Three quarks of masses 5, 8 and 8 with linear forces alone

In the 3D continuum (ħ = 1), with no exchange symmetry imposed, H = p₁²/10 + p₂²/16 + p₃²/16 + Σ rᵢⱼ. Bound the lowest energy E at zero total momentum.

Final and intermediate bounds are rounded outwards (lower ones down, upper ones up), with their coefficients rounded in the safe direction. Gaps come from the printed numbers.

1. Sharing the kinetic energy. Each of these momenta is conjugate to its pair's separation, and is squared using p₁ + p₂ + p₃ = 0:
k₁₂ = 0.6p₁ − 0.4p₂, k₁₂² = 0.6p₁² + 0.4p₂² − 0.24p₃²
k₁₃ = 0.6p₁ − 0.4p₃, k₁₃² = 0.6p₁² − 0.24p₂² + 0.4p₃²
k₂₃ = p₂/2 − p₃/2, k₂₃² = −p₁²/4 + p₂²/2 + p₃²/2
The kinetic energy is at least 0.102k₁₂² + 0.102k₁₃² + 0.0923k₂₃², term by term:
p₁²: 0.6·0.102 + 0.6·0.102 − (1/4)·0.0923 ≤ 0.1
p₂²: 0.4·0.102 − 0.24·0.102 + (1/2)·0.0923 ≤ 1/16
p₃²: −0.24·0.102 + 0.4·0.102 + (1/2)·0.0923 ≤ 1/16

2. The pairs. H is at least the sum of three pair Hamiltonians, each its ak² plus its potential. If φu > 0 and Q = r(h − ε)(φu)/φ ≥ 0, then h ≥ ε, by Barta's inequality. The polynomial u is the series solution of Q = 0, cut off and rounded down.
As 0.102 ≥ 1/9.81, pairs 12 and 13 are each at least h/9.81, with h = −∇² + 9.81r.
ε = 10.42, φ = exp(−4.1r): Q = −ru″ − (2 − 8.2r)u′ + (8.2 − 27.23r + 9.81r²)u.
Then u = 1 + 4.1r + 6.66r² + 5.16r³ gives Q ≥ 0.05r + 0.083r² + 28.11r³ − 75.18r⁴ + 50.61r⁵ ≥ 0, as 75.18² ≤ 4·28.11·50.61.
As 0.0923 ≥ 1/10.9, pair 23 is at least h/10.9, with h = −∇² + 10.9r.
ε = 11.31, φ = exp(−4.9r): Q = −ru″ − (2 − 9.8r)u′ + (9.8 − 35.32r + 10.9r²)u.
Then u = 1 + 4.9r + 10.1r² + 11.2r³ + 6.78r⁴ gives Q ≥ 0.12r + 0.372r² + 0.118r³ + 46.72r⁴ − 117.4r⁵ + 73.90r⁶ ≥ 0, as 117.4² ≤ 4·46.72·73.90.
So E ≥ 10.42/9.81 + 10.42/9.81 + 11.31/10.9 ≥ 3.161.

3. A Gaussian. Take ψ = exp(−(2r₁₂² + 2r₁₃² + 3r₂₃²)/2), and read its coefficients as conductances, with Laplacian
L = [4, −2, −2; −2, 5, −3; −2, −3, 5].
With node 3 grounded, its inverse is [5, 2; 2, 4]/16.
The resistances Rᵢⱼ are 5 (12), 5 (13) and 4 (23), over 16. Each component of rᵢⱼ has the variance Rᵢⱼ/2, so ⟨r⟩ = 2√(R/π) and ⟨1/r⟩ = 2/√(πR), while ⟨pᵢ²⟩ = 3Lᵢᵢ/2. The kinetic energy is (3/4)(4/5 + 5/8 + 5/8) = 1.5375, and Σ⟨r⟩ = 2(√5 + √5 + √4)/√(16π) ≤ 1.8258.

4. The upper bound. Stretching that state by t gives ⟨H⟩ ≤ 1.5375/t² + 1.8258t. At t = 1.2, E ≤ 3.259.

Result: 3.161 ≤ E ≤ 3.259. The gap is 9.2% of the trial state's kinetic energy, 1.5375/1.2² ≈ 1.07. Exact pair levels, which guided each ε, would give 3.239, and a basis of Gaussians gives 3.250 (both uncertified).

Second case. With no exchange symmetry imposed, H = p₁²/10 + p₂²/16 + p₃²/16 + Σ (rᵢⱼ − 1/(4rᵢⱼ)).

1. Sharing the kinetic energy. As in the last case.

2. The pairs.
As 0.102 ≥ 1/9.81, pairs 12 and 13 are each at least h/9.81, with h = −∇² − 2.4525/r + 9.81r.
ε = 5.52, φ = exp(−4.6r): Q = −ru″ − (2 − 9.2r)u′ + (6.7475 − 26.68r + 9.81r²)u.
Then u = 1 + 3.373r + 4.518r² + 2.786r³ gives Q ≥ 0.0015 + 0.0029175r + 0.002765r² + 8.2410r³ − 30.009r⁴ + 27.330r⁵ ≥ 0, as 30.009² ≤ 4·8.2410·27.330.
As 0.0923 ≥ 1/10.9, pair 23 is at least h/10.9, with h = −∇² − 2.725/r + 10.9r.
ε = 5.3, φ = exp(−4.2r): Q = −ru″ − (2 − 8.4r)u′ + (5.675 − 22.94r + 10.9r²)u.
Then u = 1 + 2.837r + 2.831r² gives Q ≥ 0.001 + 0.004775r + 9.4459r² − 34.020r³ + 30.857r⁴ ≥ 0, as 34.020² ≤ 4·9.4459·30.857.
So E ≥ 5.52/9.81 + 5.52/9.81 + 5.3/10.9 = 527/327 ≥ 1.611.

3. A Gaussian. Take ψ = exp(−(2r₁₂² + 2r₁₃² + 3r₂₃²)/2), and read its coefficients as conductances, with Laplacian
L = [4, −2, −2; −2, 5, −3; −2, −3, 5].
With node 3 grounded, its inverse is [5, 2; 2, 4]/16.
The resistances Rᵢⱼ are 5 (12), 5 (13) and 4 (23), over 16. The kinetic energy is (3/4)(4/5 + 5/8 + 5/8) = 1.5375, Σ⟨1/r⟩ = 2√(16/π)·(1/√5 + 1/√5 + 1/√4) ≥ 6.2937, and Σ⟨r⟩ = 2(√5 + √5 + √4)/√(16π) ≤ 1.8258.

4. The upper bound. Stretching that state by t gives ⟨H⟩ ≤ 1.5375/t² + 1.8258t − 1.5734/t. At t = 0.95, E ≤ 1.782.

Result: 1.611 ≤ E ≤ 1.782. The gap is 10.1% of the trial state's kinetic energy, 1.5375/0.95² ≈ 1.70. Exact pair levels would give 1.677, and a basis of Gaussians gives 1.716 (both uncertified).